Extinction rate of an epidemic with temporary immunity

Each site of an infinite chain is empty (0) or holds a particle (infected, I, or recovered and immune, R). Strings of adjacent sites change as follows:
I → R at rate 1
R → 0 at rate 1.5
I0 → II and 0I → II at rate 0.5 each
I → 0 at rate 0.75
I0 → 0I and 0I → I0 at rate 0.75 each
Bound the gap α above the empty state: the supremum of the rates at which the mean particle number decays exponentially from every finite start.

Bounds are rounded outwards (lower ones down, upper ones up). Percentages come from the printed bounds.

Let [w] count the occurrences of a pattern w, with * for any site, and let a prime denote the expected rate of change. Empty sites can be eliminated, as in [I0] = [I] − [II] − [IR]. Then
[I]′ = −0.75[I] − [II] − 0.5[IR] − 0.5[RI]
[R]′ = [I] − 1.5[R]
[II]′ = [I] − 6[II] − 0.5[IR] − 0.5[RI] + 2.5[I*I] − [III] + 0.75[IIR] − 2.5[IRI] + 0.75[RII]
[IR]′ = [II] − 4[IR] + 1.25[I*R] − 0.5[IIR] − 1.25[IRR] + 0.75[RIR]
[RI]′ = [II] − 4[RI] + 1.25[R*I] − 0.5[RII] + 0.75[RIR] − 1.25[RRI]

Lower bounds. These equations need not close. It is enough to find a combination F, at least a multiple of the particle number, with F′ ≤ −γF in every finite configuration; then α ≥ γ.
- F = 50[I] + [R] has F′ = −36.5[I] − 1.5[R] − 50[II] − 25[IR] − 25[RI]. On the configurations I, R, II, IR, RI, RR, −F′/F is 0.73, 1.50, 1.23, 1.24, 1.24, 1.50. In general −F′ − 0.73F = 0.77[R] + 50[II] + 25[IR] + 25[RI] ≥ 0, so α ≥ 0.73.
- F = 50[I] + [R] − 13[II] − 6[IR] − 6[RI] = 37[I] + [R] + 6[0I] + 7[I0] + [IR] has F′ = −49.5[I] − 1.5[R] + 16[II] + 5.5[IR] + 5.5[RI] − 32.5[I*I] − 7.5[I*R] + 13[III] − 6.75[IIR] + 32.5[IRI] + 7.5[IRR] − 7.5[R*I] − 6.75[RII] − 9[RIR] + 7.5[RRI]. On the configurations I, R, II, IR, RI, RR, −F′/F is 0.99, 1.50, 0.95, 1.01, 1.01, 1.50. In general −F′ − 0.95F = 0.55[R] + 0.35[II] + 2.2[IR] + 2.2[RI] + 2[0I0] + 32.5[I0I] + 7.5[I0R] + 17.5[III] + 12.25[IIR] + 7.5[R0I] + 12.25[RII] + 7[RIR] ≥ 0, so α ≥ 0.95.

Upper bounds. Ending the process once its particles span more than 2 sites only speeds the decay. The shapes I, R, II, IR, RI, RR then have the generator G = [[−2.75,1,1,0,0,0], [0,−1.5,0,0,0,0], [1.5,0,−6,1,1,0], [1.5,0.75,0,−4.5,0,1], [1.5,0.75,0,0,−4.5,1], [0,3,0,0,0,−3]]. The vector f = (16, 8, 12, 15, 15, 16) has −Gf = (24, 12, 18, 21.5, 21.5, 24) ≤ 1.50f, so α ≤ 1.50. Widths 1, 2, 3, 5, 7 with f optimized give 1.51, 1.50, 1.50, 1.24, 1.135 (the last in 2 s).

An F with F′ ≥ −γF likewise gives α ≤ γ. Linear programs over the patterns up to each length, verified in integers, give:
length | α ≥ | α ≤ | seconds
1 | 0.748 | 1.50 | 0.2
2 | 0.998 | 1.49 | 0.2
3 | 1.066 | 1.30 | 0.3
4 | 1.081 | 1.20 | 0.7
5 | 1.084 | 1.144 | 7

So 1.084 ≤ α ≤ 1.135, a width of 4.5% of the upper bound. Counts of single sites reach 66% of the upper bound.